Weighted cluster bounds for the ionic Hubbard model on the two-leg ladder with flux π at n = 1

Spin-½ electrons move on an infinite one-dimensional lattice with sites A, B, C and D in each cell. Each cell's bonds, with the far end's cell offset in brackets, are of two types:
  α: A–C, C–A(1), with t = 1; B–D, D–B(1), with t = −1
  β (rungs): A–B, C–D, with t = 0.7
Each site has three bonds.

  H = −Σ_bonds t T_ij + Σ_sites [(U/2) q_i² + ε q_i],

with T_ij = Σ_σ (c†_iσ c_jσ + h.c.) and q_i = n_i − 1. Here U = 6; ε = −0.5 on A and D; ε = 0.5 on B and C. There is n = 1 electron per site, and e is the ground-state energy per site. How well do clusters of 2 to 7 sites, and stars, bound e from below?

Bounds are rounded outwards (lower ones down, upper ones up), and levels are rounded down unless marked “about”. Unless stated otherwise, gaps and percentages come from the printed numbers.

Single bonds. Sharing each site's terms equally among its bonds writes H as a sum of two-site operators h.
  α, 4 per cell (1 = A, 2 = C): h = −T_12 + (q_1² + q_2²) − (1/6) q_1 + (1/6) q_2. Its covalent and two ionic singlets form [[0, −√2, −√2], [−√2, 5/3, 0], [−√2, 0, 7/3]]. With N = 0 to 4 electrons the lowest levels are 2, 1 − (1/6)√37 ≥ −0.0138, −1.2456, 1 − (1/6)√37 ≥ −0.0138 and 2.
  β, 2 per cell (1 = A, 2 = B): h = −0.7 T_12 + (q_1² + q_2²) − (1/6) q_1 + (1/6) q_2. Its covalent and two ionic singlets form [[0, −0.7√2, −0.7√2], [−0.7√2, 5/3, 0], [−0.7√2, 0, 7/3]]. The levels are 2, 1 − (1/30)√466 ≥ 0.2804, −0.7291, 1 − (1/30)√466 ≥ 0.2804 and 2.
The minima add, so e ≥ [4 × (−1.2456) + 2 × (−0.7291)]/4 ≥ −1.6102.

Stars. Give each site its own terms and half of each of its bonds. Its neighbours then enter through a single orbital 2, with hopping ½√(Σt²).
  A and D: Σt² = 2 × 1² + 0.7², so h = −√0.6225 T_12 + 3 q_1² − 0.5 q_1, with lowest levels 3.5, 1.75 − 0.05√1474 ≥ −0.1697, −0.6879, 1.25 − 0.05√874 ≥ −0.2282 and 2.5 for N = 0 to 4.
  B and C: Σt² = 2 × 1² + 0.7², so h = −√0.6225 T_12 + 3 q_1² + 0.5 q_1, with lowest levels 2.5, 1.25 − 0.05√874 ≥ −0.2282, −0.6879, 1.75 − 0.05√1474 ≥ −0.1697 and 3.5 for N = 0 to 4.
So e ≥ [2 × (−0.6879) + 2 × (−0.6879)]/4 = −0.6879.

Upper bounds come from trial states. Uncorrelated sites, filled at random so as to minimize just the on-site terms, have energy 0. A Hartree–Fock state (local spins up to 0.43, hardly any net spin) gives e ≤ −0.4140. Matrix-product states of bond dimension 16, 40 and 100 give e ≤ −0.4989, −0.5232 and −0.5246. A gap is the distance from a lower bound to −0.5246, relative to the energy 0.5246 gained over the uncorrelated sites.

Anderson's clusters. Averaging a ground state over the lattice's symmetries keeps its energy and gives equivalent terms equal means. The equivalent sites are A ~ D and B ~ C. Symmetries may change signs of c, so within a type a hopping on a bond of opposite t counts with a minus sign. So if a cluster operator h has the same total coefficient, for each type of term, as one cell of H − μ Σ q_i, then 4e = ⟨h⟩, which is at least the lowest level λ of h over all sectors of particle number and Sᶻ. Each bound has its own best μ, and a cluster's means refer to a mixture of the lowest states of h with the right density. The table gives the lower bound on e when each total is shared equally, and when the shares are optimized. Sites are named by position, so B1 is site B of cell 1.
row | sites | shape | bonds | largest sector | equal weights | optimized | gap | seconds
(a) | A0 B0 C0 | path | 1α 1β | 9 | −1.2290 | −1.0961 | 109% | <0.1
(b) | A0 B0 C0 D0 | 4-ring | 2α 2β | 36 | −1.0826 | −1.0826 | 106% | <0.1
(c) | A0 C0 D0 A1 | star | 2α 1β | 36 | −0.7424 | −0.7269 | 39% | <0.1
(d) | A0 B0 C0 D0 A1 | 4-ring, one dangling site | 3α 2β | 100 | −0.8073 | −0.6911 | 32% | 0.2
(e) | A0 B0 C0 D0 A1 B1 | two 4-rings | 4α 3β | 400 | −0.7390 | −0.6311 | 20% | 0.3
(f) | A0 B0 C0 D0 A1 B1 C1 | two 4-rings, one dangling site | 5α 3β | 1225 | −0.6871 | −0.5985 | 14% | 2
With equal weights (d) loses to some smaller cluster. Optimized, (e) with 6 sites beats every equal-weight row. At equal size, optimized (c) beats (b) despite having fewer bonds.

Number the sites as listed, from 1. Row (a) has bonds α 13, β 12. Its optimized weights, at μ = 0.06, round to
  h = −4 T_13 − 1.4 T_12 + 6 q_1² − 0.04 q_2² + 6.04 q_3² − 1.12 q_1 − 0.01 q_2 + 0.89 q_3.
With 0, 1, 2, … electrons the lowest levels are about 12.24, 1.87, −4.376, −4.385, −4.390, 1.65, 11.76. The proved minimum gives e ≥ −4.3896/4 = −1.0974. A separate certificate, not shown, has less rounded coefficients, and its own minimum over all particle numbers gives −1.0961.

Row (d) has bonds α 13 24 35, β 12 34. Its optimized weights, at μ = 0.32, round to
  h = −2.05 T_13 + 0.2 T_24 − 1.75 T_35 − 0.27 T_12 − 1.13 T_34 + 3.41 q_1² + 1.37 q_4² + 1.22 q_5² − 0.15 q_2² + 6.15 q_3² − 0.76 q_1 − 0.24 q_4 − 0.64 q_5 + 0.01 q_2 + 0.35 q_3.
The levels are about 13.28, 5.56, 0.68, −1.30, −2.764, −2.764, −2.769, −2.21, −1.03, 2.81, 10.72. The proved minimum gives e ≥ −2.7694/4 ≥ −0.6924. A separate certificate with less rounded coefficients gives −0.6911.

Row (e) has bonds α 13 24 35 46, β 12 34 56. Its optimized weights, at μ = 0, round to
  h = −2(T_13 + T_35)/2 + 2(T_24 + T_46)/2 − 0.04(T_12 + T_56)/2 − 1.36 T_34 + 0.79(q_1² + q_5²)/2 + 5.21 q_4² + 0.79(q_2² + q_6²)/2 + 5.21 q_3² − 0.35(q_1 + q_5)/2 − 0.65 q_4 + 0.35(q_2 + q_6)/2 + 0.65 q_3.
The levels are about 12.00, 4.98, 0.10, −1.03, −2.02, −2.42, −2.524, −2.42, −2.02, −1.03, 0.10, 4.98, 12.00. The proved minimum gives e ≥ −2.5241/4 ≥ −0.6311.

Row (f) has bonds α 13 24 35 46 57, β 12 34 56. In its certificate, at μ = −0.17, h is the sum over rows of the coefficient times the average of the operators.
operators | equal share | mean at equal shares (uncertified) | optimized coefficient, rounded
T_ij on α bonds, total −4:
  T_13 | 1/5 | 1.16 | −1.01
  −T_24 | 1/5 | 1.04 | −0.33
  T_35 | 1/5 | 0.74 | −1.67
  −T_46 | 1/5 | 0.97 | −0.35
  T_57 | 1/5 | 1.14 | −0.64
T_ij on β bonds, total −1.4:
  T_12 | 1/3 | 0.65 | −0.04
  T_34 | 1/3 | 0.54 | −0.92
  T_56 | 1/3 | 0.52 | −0.44
q_i² on A and D, total 6:
  q_1² | 1/3 | 0.16 | 0.55
  q_4² | 1/3 | 0.22 | 1.82
  q_5² | 1/3 | 0.20 | 3.63
q_i² on B and C, total 6:
  q_2² | 1/4 | 0.16 | 0.11
  q_3² | 1/4 | 0.22 | 5.32
  q_6² | 1/4 | 0.15 | 0.39
  q_7² | 1/4 | 0.13 | 0.18
q_i on A and D, total −0.66:
  q_1 | 1/3 | 0.03 | 0.01
  q_4 | 1/3 | 0.03 | −0.2
  q_5 | 1/3 | 0.03 | −0.47
q_i on B and C, total 1.34:
  q_2 | 1/4 | −0.03 | 0.1
  q_3 | 1/4 | −0.04 | 0.95
  q_6 | 1/4 | −0.03 | 0.16
  q_7 | 1/4 | −0.03 | 0.13
The levels are about 11.32, 5.15, 1.02, −1.03, −1.72, −2.21, −2.393, −2.394, −2.18, −1.78, −1.18, −0.30, 1.49, 5.42, 12.68. The proved minimum gives e ≥ −2.3939/4 ≥ −0.5985. Equal weights let ⟨T_13⟩ exceed ⟨T_35⟩ by 0.42, and the optimum brings both to about 0.93.

Reweighting (f) gains 0.0886, or 55% of its gap at equal weights. By the unrounded bounds of separate runs, reweighting only q_i² gives 21% of that gain, only T_ij gives 11% and only q_i gives under 1%. Reweighting all but q_i² gives 11%, all but T_ij gives 22% and all but q_i gives 91%.

The gap 0.0739 of (f) splits among the terms of H by the difference of their uncertified means (each T as on the first bond of its type):
term | coefficient per site | mean in the bound | in the best trial state | part of the gap
T_ij on α bonds | −1 | 0.9302 | 0.7693 | 0.1609
T_ij on β bonds | −0.35 | 0.5670 | 0.6708 | −0.0363
q_i² on A and D | 1.5 | 0.1860 | 0.1669 | −0.0287
q_i² on B and C | 1.5 | 0.1825 | 0.1669 | −0.0234
q_i on A and D | −0.25 | 0.0450 | 0.0425 | 0.0006
q_i on B and C | 0.25 | −0.0450 | −0.0425 | 0.0006
These approximate parts add up to 0.0737.

Result: −0.5985 ≤ e ≤ −0.5246, a gap of 14%. The lower bound comes from row (f), as worked above. The best mean-field energy found, −0.4140, is too high by 0.1106 to 0.1845.